A relativistic kinetic energy with a cubic potential on the line

(a) A particle on the line has H = √(p² + M²) + V with M = 1/2 and V = |x|³/4 + 2x² + 4|x| (ħ = c = 1). Enclose its lowest energy E₀.
(b) As in (a), with M = 1.
(c) As in (a), with M = 2.

Bounds are rounded outwards (lower ones down, upper ones up). Gaps and percentages come from the rounded numbers as printed.

(a) As e^(−t|p|) preserves positivity, Barta's |p| ≥ (|p|φ)/φ holds for φ > 0. On the Poisson kernel b(b² + x²)^(−1), |p| acts as −∂/∂b. Take x > 0, since all terms are even. By Cauchy–Schwarz, √(p² + M²) ≥ k|p| + M√(1 − k²) for 0 ≤ k ≤ 1.

φ = (121/625 + x²)^(−1) gives |p| ≥ (11/25 − 25x²/11)/(121/625 + x²). With k = 12/13 and U = V + (12/13)((11/25 − 25x²/11)/(121/625 + x²)),
  (625x² + 121)(U − 300/143) = 625x⁵/4 + 1250x⁴ + 10121x³/4 − 340394x²/143 + 484x = x²(x − 1/3)²(625x/4 + 8125/6) + (10247/3)x(x − 3/8)² + 477365x²/15444 + 235x/64 ≥ 0
so E₀ ≥ 300/143 + 5/26 = 655/286 > 2.29.

Upper bound. The state ψ = e^(−a²x²/2) has ⟨H⟩ ≤ √(a²/2 + 1/4) + 1/(4√π·a³) + 1/a² + 4/(√π·a), by concavity of the root. That is least near a = 2.20, and a = 2 gives E₀ ≤ 3/2 + 1/(32√π) + 1/4 + 2/√π = 7/4 + 65/(32√π) < 2.90.

So 2.29 ≤ E₀ ≤ 2.90, a gap of 29% of the height above M + min V (2.10). Numerically (uncertified) E₀ ≈ 2.595. On the same scale the lower bound misses it by 15%, and the upper by 15%.

(b) φ = (4/25 + x²)^(−1) gives |p| ≥ (2/5 − 5x²/2)/(4/25 + x²). With k = 4/5 and U = V + (4/5)((2/5 − 5x²/2)/(4/25 + x²)),
  (25x² + 4)(U − 19/10) = 25x⁵/4 + 50x⁴ + 101x³ − 179x²/2 + 16x + 2/5 = x(x − 7/20)²(25x²/4 + 435x/8 + 8851/64) + (207/320)(x − 3/4)² + 741x/25600 + 37/1024 ≥ 0
so E₀ ≥ 19/10 + 3/5 = 5/2 = 2.5.

Upper bound. The state ψ = e^(−a²x²/2) has ⟨H⟩ ≤ √(a²/2 + 1) + 1/(4√π·a³) + 1/a² + 4/(√π·a), by concavity of the root. That is least near a = 2.31, and a = 5/2 gives E₀ ≤ √66/4 + 2/(125√π) + 4/25 + 8/(5√π) < 3.11.

So 2.50 ≤ E₀ ≤ 3.11, a gap of 32% of the height above M + min V (1.88). Numerically (uncertified) E₀ ≈ 2.884. On the same scale the lower bound misses it by 20%, and the upper by 12%.

(c) φ = (81/625 + x²)^(−1) gives |p| ≥ (9/25 − 25x²/9)/(81/625 + x²). With k = 3/5 and U = V + (3/5)((9/25 − 25x²/9)/(81/625 + x²)),
  (625x² + 81)(U − 41/25) = 625x⁵/4 + 1250x⁴ + 10081x³/4 − 5714x²/3 + 324x + 54/25 = (x − 1/3)²(625x³/4 + 21972x²/25 + 75816x/25 + 486/25) + 71293x⁴/150 + 12638x³/225 ≥ 0
so E₀ ≥ 41/25 + 8/5 = 81/25 = 3.24.

Upper bound. The state ψ = e^(−a²x²/2) has ⟨H⟩ ≤ √(a²/2 + 4) + 1/(4√π·a³) + 1/a² + 4/(√π·a), by concavity of the root. That is least near a = 2.56, and a = 5/2 gives E₀ ≤ √114/4 + 2/(125√π) + 4/25 + 8/(5√π) < 3.75.

So 3.24 ≤ E₀ ≤ 3.75, a gap of 31% of the height above M + min V (1.62). Numerically (uncertified) E₀ ≈ 3.621. On the same scale the lower bound misses it by 24%, and the upper by 8.0%.